Gap of a frustration-free condensate with 5 modes

N bosons with annihilators a, b, c, d, e have the Hamiltonian H/N, where H = 2B₁†B₁ + 2B₂†B₂ + B₃†B₃ and
B₁ = ac − b²
B₂ = ae − bd
B₃ = be − cd
Bound the least nonzero level Δ as N → ∞.

All bounds are rounded outwards (lower ones down, upper ones up). The percentage width comes from the printed bounds.

H is a sum of positive terms hᵢⱼ, one for each pair of particles. On monomials in the creation operators it acts by differentiation, and is an integer matrix. It conserves n(b) + 2n(c) − n(d) and n(b) + 2n(c) + n(e). Two particles: H = [[2,−4], [−2,4]] on ac,b²; H = [[2,−2], [−2,2]] on ae,bd; H = [[1,−1], [−1,1]] on be,cd; and H = 0 on any other pair. So a pair term has norm 6.

Upper bounds. A condensate φ on which every B vanishes has zero energy. Move one boson to an eigenvector of the weighted sum of ∇B∇Bᵀ/|φ|². That state is an eigenstate of H/N up to an error of order 1/√N, so each nonzero eigenvalue x is at least Δ. A search for condensates with low x gave these examples. By amplitudes a:b:c:d:e,
0:0:1:0:0 has [[2,0,0,0,0], [0,0,0,0,0], [0,0,0,0,0], [0,0,0,1,0], [0,0,0,0,0]], x³(x − 1)(x − 2) = 0, so Δ ≤ 1.
0:0:0:1:0 has [[0,0,0,0,0], [0,2,0,0,0], [0,0,1,0,0], [0,0,0,0,0], [0,0,0,0,0]], x³(x − 1)(x − 2) = 0, so Δ ≤ 1.
0:0:0:0:1 has [[2,0,0,0,0], [0,1,0,0,0], [0,0,0,0,0], [0,0,0,0,0], [0,0,0,0,0]], x³(x − 1)(x − 2) = 0, so Δ ≤ 1.
0:0:1:0:1 has [[4,0,0,0,0], [0,1,0,−1,0], [0,0,0,0,0], [0,−1,0,1,0], [0,0,0,0,0]]/2, x³(x − 1)(x − 2) = 0, so Δ ≤ 1.
0:0:0:1:1 has [[2,−2,0,0,0], [−2,3,−1,0,0], [0,−1,1,0,0], [0,0,0,0,0], [0,0,0,0,0]]/2, x³(2x² − 6x + 3) = 0, so Δ ≤ (3 − √3)/2 ≤ 0.6340.
1:1:1:6:6 has [[74,−76,2,−12,12], [−76,116,−40,6,−6], [2,−40,38,6,−6], [−12,6,6,3,−3], [12,−6,−6,−3,3]]/75, x³(125x² − 390x + 208) = 0, so Δ ≤ (39 − √481)/25 ≤ 0.6828.

Lower bounds. H² sums products of pair terms that coincide (≥ 0), share one particle (T) or are disjoint (R ≥ 0). If T + tR ≥ κH for n particles and some fixed t, averaging over the n-subsets of N particles gives T + tR(n − 3)/(N − 3) ≥ κH(N − 2)/(n − 2). For large N the left side is at most H², so Δ ≥ κ/(n − 2). For n = 3, κ is the least generalized eigenvalue away from the zero mode. On the classes of connected states on which H acts, leaving out repeated spectra:
a²c,ab²: H = [[4,−4], [−4,4]], T = [[8,−8], [−8,8]], κ = 2
abc,b³: H = [[2,−12], [−2,12]], T = [[16,−96], [−16,96]], κ = 8
abe,acd,b²d: H = [[3,−1,−4], [−1,3,−4], [−2,−2,8]], T = [[8,4,−24], [4,4,−16], [−12,−8,40]], 2κ² − 11κ + 4 = 0, κ = (11 − √89)/4
ace,b²e,bcd: H = [[4,−4,−2], [−2,6,−1], [−2,−2,3]], T = [[8,−12,−2], [−6,18,−3], [−2,−6,5]], (2κ − 3)(κ − 3) = 0, κ = 3/2
ae²,bde,cd²: H = [[4,−2,0], [−4,3,−2], [0,−1,2]], T = [[8,−6,4], [−12,9,−6], [4,−3,2]], κ(κ − 3) = 0, κ = 0
bce,c²d: H = [[1,−2], [−1,2]], T = [[1,−2], [−1,2]], κ = 1
That proves nothing.
For n = 4, t = 1, κ is the least generalized eigenvalue away from the zero mode. On the classes of connected states on which H acts, leaving out repeated spectra:
a³c,a²b²: H = [[6,−4], [−6,4]], T + R = [[24,−16], [−24,16]], κ = 4
a²bc,ab³: H = [[4,−12], [−4,12]], T + R = [[40,−120], [−40,120]], κ = 10
a²be,a²cd,ab²d: H = [[5,−1,−4], [−1,5,−4], [−4,−4,8]], T + R = [[24,8,−32], [8,16,−24], [−32,−24,56]], 3κ² − 27κ + 40 = 0, κ = (27 − √249)/6
a²c²,ab²c,b⁴: H = [[8,−4,0], [−8,6,−24], [0,−2,24]], T + R = [[48,−32,96], [−64,80,−576], [16,−48,480]], κ² − 26κ + 112 = 0, κ = 13 − √57
a²ce,ab²e,abcd,b³d: H = [[8,−4,−2,0], [−4,8,−1,−6], [−4,−2,5,−12], [0,−2,−2,18]], T + R = [[48,−36,−14,48], [−36,58,9,−120], [−28,18,37,−192], [16,−40,−32,264]], 8κ³ − 199κ² + 1347κ − 2668 = 0, κ = 3.716
a²e²,abde,acd²,b²d²: H = [[8,−2,0,0], [−8,5,−2,−8], [0,−1,4,−4], [0,−2,−2,12]], T + R = [[48,−18,4,16], [−72,41,2,−96], [8,1,10,−32], [16,−24,−16,112]], (κ − 1)(5κ² − 80κ + 296) = 0, κ = 1
abce,ac²d,b³e,b²cd: H = [[5,−2,−12,−4], [−1,6,0,−4], [−2,0,15,−1], [−2,−4,−3,9]], T + R = [[37,−2,−156,−20], [−1,26,24,−32], [−26,8,174,−14], [−10,−32,−42,66]], 23κ³ − 493κ² + 3010κ − 4748 = 0, κ = 2.445
abe²,acde,b²de,bcd²: H = [[6,−1,−4,0], [−2,5,−4,−4], [−4,−2,10,−2], [0,−2,−2,6]], T + R = [[34,−1,−44,12], [−2,21,−20,−20], [−44,−10,84,−20], [12,−10,−20,28]], 15κ³ − 235κ² + 1048κ − 1324 = 0, κ = 2.183
ac²e,b²ce,bc²d: H = [[6,−4,−2], [−4,6,−2], [−2,−2,4]], T + R = [[24,−20,−4], [−20,28,−8], [−4,−8,12]], 5κ² − 38κ + 68 = 0, κ = (19 − √21)/5
ace²,b²e²,bcde,c²d²: H = [[6,−4,−2,0], [−2,8,−1,0], [−4,−4,4,−4], [0,0,−1,4]], T + R = [[24,−24,−8,8], [−12,44,−6,4], [−16,−24,20,−24], [4,4,−6,12]], 5κ³ − 60κ² + 216κ − 208 = 0, κ = 1.531
ade²,bd²e,cd³: H = [[4,−4,0], [−4,5,−3], [0,−1,3]], T + R = [[16,−20,12], [−20,26,−18], [4,−6,6]], κ² − 6κ + 4 = 0, κ = 3 − √5
bc²e,c³d: H = [[1,−3], [−1,3]], T + R = [[2,−6], [−2,6]], κ = 2
So Δ ≥ 0.381.

Lower bounds on Δ as n grows. Knabe's version uses only the n-particle gap ε and the pair term's norm, and the other columns are κ/(n − 2):
n | largest matrix | gap ε of H ≥ | Knabe (ε − 6)/(n − 2) | t = 0 | t = 1 | t = 100 | seconds
3 | 3 | 2.438 | none | none | none | none | 0.03
4 | 4 | 3.171 | none | 0.381 | 0.381 | 0.381 | 0.1
5 | 6 | 3.725 | none | 0.432 | 0.432 | 0.432 | 0.2
7 | 9 | 5 | none | 0.515 | 0.515 | 0.515 | 0.5
10 | 16 | 6.937 | 0.117 | 0.564 | 0.564 | 0.564 | 1
15 | 31 | 10.08 | 0.313 | 0.589 | 0.589 | 0.589 | 2

So 0.589 ≤ Δ ≤ 0.6340, a width of 7.1% of the upper bound. A worst state (uncertified) at n = 15, t = 100 has mean composition 2:<1:4:49:45%, against 0:0:0:50:50% for the best condensate above.